Relaxation rate of a birth–death process with saturable gain

A count n = 0, 1, 2, … rises by one at rate b(n) = 6n/(n + 5) + 2(n + 1)/(n + 6) (saturating self-activation + saturable gain) and falls by one at rate d(n) = 6 min(n, 2) + max(n − 2, 0) (service + impatience). Bound the generator's gap Δ, with no cut-off on n.

Bounds are rounded outwards (lower ones down, upper ones up), and the constant B in Hardy's inequality is rounded up. Percentages come from the printed bounds.

For any observable f, the differences f(n+1) − f(n) decay under a tridiagonal matrix whose row n is −d(n), a(n) = b(n) + d(n+1), −b(n+1). Constants drop out, so its lowest level is Δ. A positive trial vector with successive ratios v(n) gives Chen's Barta-type bound Δ ≥ inf κ(n), κ = a(n) − d(n)/v(n−1) − b(n+1)v(n).
With v = 1, κ = (n³ + 18n² + 67n − 50)/[(n + 6)(n + 5)(n + 7)] for n ≥ 2, and runs 100/21, 143/28, 41/126, 17/36, 19/33, 43/66, …. Its least value is at n = 2, so Δ ≥ 41/126.
With v = 2, κ = (n⁴ + 14n³ + 115n² + 642n + 1340)/[2(n + 6)(n + 5)(n + 7)] for n ≥ 2, and runs 67/21, 79/14, 803/252, 119/36, 115/33, 245/66, …. Its least value is at n = 2, so Δ ≥ 803/252.

From π(n+1)/π(n) = b(n)/d(n+1), the equilibrium π runs 0.94, 0.052, 0.0068, …, with median 0. Hardy's inequality gives Δ ≥ 1/(4B), where B is the largest product of a tail's probability and the resistance Σ1/(πb) between it and the median. From the unrounded π, the largest is 0.0607 × 3.19 for n ≥ 1. So Δ ≥ 1/(4 × 0.194) ≥ 1.28.

To force κ ≥ x, take p(n) = b(n+1)v(n) from the pivots p(n) = a(n) − x − b(n)d(n)/p(n−1):
n | b | d | a | p at x = 4, rounded down | at 4.1, up
0 | 1/3 | 0 | 19/3 | 2.33 | 2.24
1 | 11/7 | 6 | 95/7 | 5.52 | 5.27
2 | 69/28 | 12 | 433/28 | 6.1 | 5.76
3 | 113/36 | 13 | 617/36 | 6.44 | 5.96
4 | 11/3 | 14 | 56/3 | 6.69 | 5.96
5 | 45/11 | 15 | 221/11 | 6.91 | 5.7
6 | 293/66 | 16 | 1415/66 | 7.16 | 4.88
7 | 123/26 | 17 | 591/26 | 7.49 | 2.16
8 | 453/91 | 18 | 2182/91 | – | −21.6
As p(7) ≥ (3/2)b(8), continue with v = 3/2. Then κ(8 + j) − 4 ≥ (j⁴ + 39j³ + 521j² + 2514j + 1575)/[3(j + 14)(j + 13)(j + 15)] ≥ 0, so Δ ≥ 4. The pivot −21.6 shows that a finite block has a level at or below 4.1, so Δ ≤ 4.1.

The same two tests, with x optimized:
pivots kept | tail v | Δ ≥ | Δ ≤ | width over the best upper bound | seconds
3 | 17/9 | 3.33 | 4.78 | 36% | 0.2
5 | 11/6 | 3.77 | 4.36 | 15% | 0.2
8 | 13/9 | 4.0157 | 4.107 | 2.3% | 0.2
10 | 11/8 | 4.0215 | 4.049 | 0.68% | 0.2
13 | 9/7 | 4.02398 | 4.0266 | 0.065% | 0.2
15 | 11/9 | 4.02414 | 4.02454 | 0.0099% | 0.2
18 | 6/5 | 4.02415 | 4.02417 | <0.001% | 0.2

So 4.02415 ≤ Δ ≤ 4.02417, a width of under 0.001% of the upper bound. Hardy reaches 32% of that bound, and v = 2 reaches 79%. The test function n has ⟨b⟩/Var n ≈ 0.417/0.0935, about 1.11 times that bound (uncertified).